Quantum bond vibrations in a C₂₀H₁₆⁺ skeleton with three six-membered rings

In a Su–Schrieffer–Heeger model without Coulomb terms, 19 π electrons in all, each of spin ½, move on 20 carbon atoms, bonded along 1–2–3–4–5–6–7–8–9–10–11–12–13–14–5, 8–13, 10–15–16–17–18–19–20–15. The one-electron matrix h has −t on each of the 22 bonds, and each t is the coordinate of its own untruncated oscillator, with the potential (t − 1)²/κ and the quantum ω. In units of an unstrained bond's hopping, κ = 0.4 and ω = 0.1. Enclose the ground energy E, counted from the free oscillators' zero-point energy.

Bounds are rounded outwards (lower ones down, upper ones up), and both terms of a bond's energy are rounded so as to lower it. The tables' gaps come from the printed numbers.

At t = 1, det(x + h) = (x − 1)(x + 1)(x¹⁸ − 21x¹⁶ + 181x¹⁴ − 833x¹² + 2232x¹⁰ − 3561x⁸ + 3318x⁶ − 1696x⁴ + 419x² − 36). The occupied Hückel levels are −2.404, −2.150, −1.852, −1.565, −1.334, −1.269, −1.000, −0.825, −0.690, −0.415, the last singly, which before rounding give −26.594. A Lewis structure that doubles 1–2, 3–4, 5–14, 6–7, 8–13, 9–10, 11–12, 15–20, 16–17, at t = 1.4, gives E ≤ −9·2.4 = −21.6.

At any geometry the electrons' energy is at least −tr|X| − μ, with X = h − μ, and tr|X| ≤ tr(A + XA⁻¹X)/2 for every matrix A > 0. That is quadratic in the t's, so H lies above a set of softened harmonic oscillators. For μ = 0 and a diagonal A, each atom adds −A/2. A bond gains −ct², with c the mean of 1/A on its two atoms, and its ground energy is −c/(1 − κc) + (ω/2)(√(1 − κc) − 1).
A = 1.9, as in McClelland's bound, gives E ≥ −20·0.95 − 22(0.6667 + 0.0056) = −33.7906. Better, take A = 1.4 on the one atom with one bond, 1.8 on the 14 atoms with two bonds and 2.2 on the five atoms with three bonds:
one bond of type 1–2: c = 40/63, 1 − κc = 47/63, energy −0.8511 − 0.0069
eight bonds of type 2–2: c = 5/9, 1 − κc = 7/9, energy −0.7143 − 0.006
eleven bonds of type 2–3: c = 50/99, 1 − κc = 79/99, energy −0.633 − 0.0054
two bonds of type 3–3: c = 5/11, 1 − κc = 9/11, energy −0.5556 − 0.0048
So E ≥ −(1·1.4 + 14·1.8 + 5·2.2)/2 − 1·0.858 − 8·0.7203 − 11·0.6384 − 2·0.5604 = −33.5636.

From above, relaxing the bonds to t = 1 + κp, with p the bond order, moves the levels to −2.95, −2.66, −2.30, −1.96, −1.67, −1.56, −1.27, −1.05, −0.91, −0.54, at an elastic cost of 3.307. From the unrounded levels, that determinant gives E ≤ −29.892, and mixing in states with one phonon and one electron–hole pair gives E ≤ −29.941 (50 ms). The tables give upper minus lower bound relative to the upper bound's gain over Hückel, here 3.347. The choice A = |X|, with μ at the Fermi level, makes the inequality exact at one geometry, but here μ lies on the half-filled level, so |X| is singular. The first two rows are worked above, and the last bound is a separate certificate with a full matrix A.
A | E ≥ | gap
a number | −33.7906 | 115%
by number of bonds | −33.5636 | 108%
optimized (30 ms) | −30.231 | 8.7%

The optimized A leaves frequencies of 0.53 to 0.89 times ω. Against the determinant it loses 0.339, 27% of that in the potential's minimum and 73% in zero-point energy, while the phonon admixture gains 0.049. Uncertified:
bonds | relaxed t | mean t in the lower bound
1–2 | 1.33 | 1.33
2–3, 4–5 | 1.21 | 1.20
3–4 | 1.28 | 1.28
5–6 | 1.20 | 1.21
5–14 | 1.22 | 1.23
6–7 | 1.31 | 1.30
7–8, 8–13, 12–13 | 1.20 | 1.20
8–9, 13–14 | 1.25 | 1.24
9–10 | 1.25 | 1.25
10–11 | 1.22 | 1.22
10–15 | 1.15 | 1.15
11–12 | 1.30 | 1.29
15–16, 15–20 | 1.24 | 1.24
16–17, 19–20 | 1.27 | 1.27
17–18, 18–19 | 1.26 | 1.26

one change | range of relaxed t | E ≥, optimized A | E ≤ | gap
ω = 0.03 | as above | −30.043 | −29.907 | 4.1%
ω = 0.3 | as above | −30.669 | −30.022 | 19%
ω = 0.5 | as above | −31.053 | −30.089 | 28%
ω = 1 | as above | −31.916 | −30.219 | 47%
κ = 0.1 | 1.04 to 1.08 | −27.540 | −27.431 | 13%
κ = 0.2 | 1.08 to 1.16 | −28.444 | −28.268 | 11%
κ = 0.3 | 1.12 to 1.24 | −29.340 | −29.104 | 9.4%
κ = 1.2 | 1.44 to 2.05 | −37.331 | −36.644 | 6.8%
κ = 1.5 | 1.55 to 2.35 | −40.006 | −39.167 | 6.7%